Spin conditions in density-matrix bounds: H₂NAl with Al–N at 2.2 Å, (6e, 6o)

The model geometry is planar C2v, with these bond lengths in Å: Al–N 1.80; each N–H 1.02. Angle: H1–N–H2 108°. From there Al–N is set to 2.2 Å, the pieces moving rigidly. H is the Coulomb Hamiltonian of 6 electrons in the 6 natural orbitals of a CASSCF/def2-SVP solution, averaged equally over ³B₂ and ¹A₁, with 8 inner orbitals (5 a₁, 1 b₁, 2 b₂) kept full. This finite model is defined by its integrals in double precision, and its lower bounds say nothing about the continuum.

Orbitals (C2v labels; main atomic weights; outer means beyond the valence shells):
1 (a₁): σ(Al–N); N 2p 48%, Al 3s 21%, N 2s 20%
2 (b₁): N 2pπ
3 (a₁): on Al; Al 3s 70%, Al 3p 20%
4 (b₂): Al 3p
5 (b₁): partly outer N p
6 (a₁): σ*(Al–N); Al 3p 52%, N 2p 15%, non-valence 20%

The determinant Φ with occupations |221100⟩ and unpaired spins up lies at −297.3012 hartree. E is H's lowest triplet eigenvalue, in millihartree (mEh) from there, and −E will be called the correlation energy. How much does each way of imposing the spin tighten the lower bound, and can the bounds order the triplet and the singlet of this H?

Energy bounds are rounded outwards (lower ones down, upper ones up). The gaps and percentages that follow come from the printed numbers.

⟨H⟩ is linear in the one- and two-electron density matrices (the moments), so its minimum under conditions that every state obeys is a lower bound, here certified in interval arithmetic. The minimizing moments are called the optimum. With annihilators a, occupations n = a†a and their total N, ⟨B†B⟩ ≥ 0 for any linear combination B of monomials aa (D), a†a† (Q) or a†a (G). For aaa (T1) or a†aa (T2), the three-electron terms cancel in ⟨B†B + BB†⟩ ≥ 0. T2′ is ⟨B†B + CC†⟩ ≥ 0, where C is of type a†aa and B adds single annihilators to it.

Full CI (51 ³B₂ functions) gives a state Ψ with the leading weights |221100⟩ 0.964, |111111⟩ 0.010, |201120⟩ 0.0083, |021102⟩ 0.0068, |112110⟩ 0.0030, |022101⟩ 0.0023 and occupations 1.965, 1.967, 1.004, 1.000, 0.033, 0.032. Ψ proves E ≤ −54.010 and is numerically exact, so a lower bound's gap to that is its own slack. The lowest singlet (¹A₁, led by |222000⟩ 0.934, |220200⟩ 0.032) is at most −140.089, the lowest quintet (⁵B₂, led by |211110⟩ 0.904, |121101⟩ 0.074) is at most 371.3 and the lowest septet (⁷B₂, led by |111111⟩ 1.00) is at most 879.8.

With only ⟨X(N − 6)⟩ = 0, for X = 1 or a†a, every spin is admitted, so the singlet caps the bound at −140.089. ⟨X(S_z − 1)⟩ = 0 admits every S ≥ 1. ⟨S²⟩ = 2 on spin-averaged moments admits mixtures, such as 5/6 singlet and 1/6 septet (5/6×0 + 1/6×12 = 2). Those trial states give 5/6×(−140.089) + 1/6×879.8 ≈ 29.9, which is above E, so this mixture does no harm. One can also fix ⟨S²⟩ together with any S_z of the triplet. In the top component, S_z = 1, which is Ψ's and has 4 ↑ and 2 ↓ electrons, ⟨S₋S₊⟩ = 2 − 1×2 = 0, so ⟨XS₊⟩ = 0 as well.

Lower bounds on E, with gaps over the correlation energy:
imposed | moments | DQG | DQG+T1 | DQG+T1+T2′ | seconds | ⟨S²⟩ at DQG
no spin | 135 | −144.1 (167%) | −141.2 (161%) | −140.4 (160%) | 0.04/0.06/0.3 | 0.01
S², averaged | 135 | −65.42 (21%) | −55.637 (3.0%) | −54.655 (1.2%) | 0.04/0.06/0.3 | 2.00
S_z = 1 alone | 314 | −55.704 (3.1%) | −54.686 (1.3%) | −54.147 (0.25%) | 0.1/0.2/1.0 | 2.00
S², S_z = 0 | 314 | −65.34 (21%) | −55.414 (2.6%) | −54.576 (1.0%) | 0.1/0.2/0.8 | 2.00
S², S_z = 1, S₊ | 314 | −55.647 (3.0%) | −54.682 (1.2%) | −54.142 (0.24%) | 0.1/0.2/0.9 | 2.00

The top component closes 86% of the averaged DQG gap. In a true triplet, the projection theorem gives that component's n↑, n↓ = n/2 ± 1/2 ⟨s·S⟩ for an orbital with occupation n and spin s. At the DQG optima (uncertified):
orbital | n↑, n↓ in Ψ | top component | averaged n | averaged ⟨s·S⟩ | implied n↑, n↓
1 | 0.985, 0.980 | 0.984, 0.978 | 1.954 | 0.018 | 0.986, 0.968
2 | 0.983, 0.984 | 0.982, 0.981 | 1.907 | 0.088 | 0.998, 0.910
3 | 0.997, 0.007 | 0.996, 0.010 | 1.121 | 0.897 | 1.009, 0.112
4 | 1.000, 0.000 | 1.000, 0.000 | 0.921 | 0.959 | 0.940, −0.019
5 | 0.017, 0.016 | 0.019, 0.017 | 0.053 | 0.030 | 0.042, 0.012
6 | 0.018, 0.014 | 0.020, 0.014 | 0.045 | 0.009 | 0.027, 0.018
No triplet has n₃↑ = 1.009 or n₄↓ = −0.019.

Even in the top component, the DQG optimum violates T1, for example on orbitals 1 [σ(Al–N)], 2 [N 2pπ] and 5 [partly outer N p]. Take B₁ = a₅↑a₁↓a₁↑ and B₂ = a₅↑a₂↓a₂↑ (braces are anticommutators).
rounded mean of | Ψ | DQG
{B₁†, B₁} = n₁↑n₁↓n₅↑ + (1−n₁↑)(1−n₁↓)(1−n₅↑) = 1 − n₁↑ − n₁↓ − n₅↑ + n₁↑n₁↓ + n₁↑n₅↑ + n₁↓n₅↑ | 0.0180 | 0.0178
{B₂†, B₂} = n₂↑n₂↓n₅↑ + (1−n₂↑)(1−n₂↓)(1−n₅↑) | 0.0007 | −0.0002
{B₁†, B₂} = [n₅↑ + (1−n₅↑)]a†₁↑a†₁↓a₂↓a₂↑ = a†₁↑a†₁↓a₂↓a₂↑ | 0.0035 | 0.0037
The last column's −0.0002 for B₂ is already impossible, and the cross term makes it worse. For B = B₁ − 3B₂, ⟨B†B + BB†⟩ = 0.0178 − 9×0.0002 − 6×0.0037 = −0.0062, against 0.0033 in Ψ. Alone, this 2×2 block gives E ≥ −55.620, closing 1.6% of the gap.

There too, the DQG optimum violates T2, for example on orbitals 1 [σ(Al–N)], 2 [N 2pπ], 5 [partly outer N p] and 6 [σ*(Al–N)]. Take B₁ = a†₂↑a₂↓a₁↓ and B₂ = a†₆↑a₅↓a₂↓.
rounded mean of | Ψ | DQG
{B₁†, B₁} = n₁↓(1−n₂↑)n₂↓ + (1−n₁↓)n₂↑(1−n₂↓) = n₂↑ − n₁↓n₂↑ + n₁↓n₂↓ − n₂↑n₂↓ | 0.0036 | 0.0037
{B₂†, B₂} = n₂↓n₅↓(1−n₆↑) + (1−n₂↓)(1−n₅↓)n₆↑ | 0.0007 | 0.0000
{B₁†, B₂} = −[n₂↓ + (1−n₂↓)]a†₁↓a†₆↑a₅↓a₂↑ = −a†₁↓a†₆↑a₅↓a₂↑ | −0.0014 | −0.0016
In the last column B₂ has a mean square of about zero, which by Cauchy–Schwarz leaves no room for such a cross term. For B = B₁ + 2B₂, ⟨B†B + BB†⟩ = 0.0037 + 4×0.0000 − 4×0.0016 = −0.0027, against 0.0008 in Ψ. Alone, this 2×2 block gives E ≥ −55.634, closing 0.8% of the gap.

With averaged moments, the DQG optimum violates T1, for example on orbitals 2 [N 2pπ] and 5 [partly outer N p]. For B = a₅↑a₂↓a₂↑, {B†, B} = n₂↑n₂↓n₅↑ + (1−n₂↑)(1−n₂↓)(1−n₅↑) = 1 − n₂↑ − n₂↓ − n₅↑ + n₂↑n₂↓ + n₂↑n₅↑ + n₂↓n₅↑ has the mean 0.001 in the averaged Ψ, but −0.010 in that optimum.

The singlet is bounded with averaged moments and ⟨S²⟩ = 0. With the top component's bounds and the two trial energies, that encloses its height above the triplet.
conditions | singlet ≥ | at least | at most
DQG | −143.66 | −143.66 − (−54.010) = −89.650 | −140.089 − (−55.647) = −84.442
DQG+T1 | −141.126 | −141.126 − (−54.010) = −87.116 | −140.089 − (−54.682) = −85.407
DQG+T1+T2′ | −140.319 | −140.319 − (−54.010) = −86.309 | −140.089 − (−54.142) = −85.947
DQG proves that the singlet is the lower of the two in these orbitals, and the last rung pins the splitting to a width of 0.362, or 0.42% of the trial energies' difference.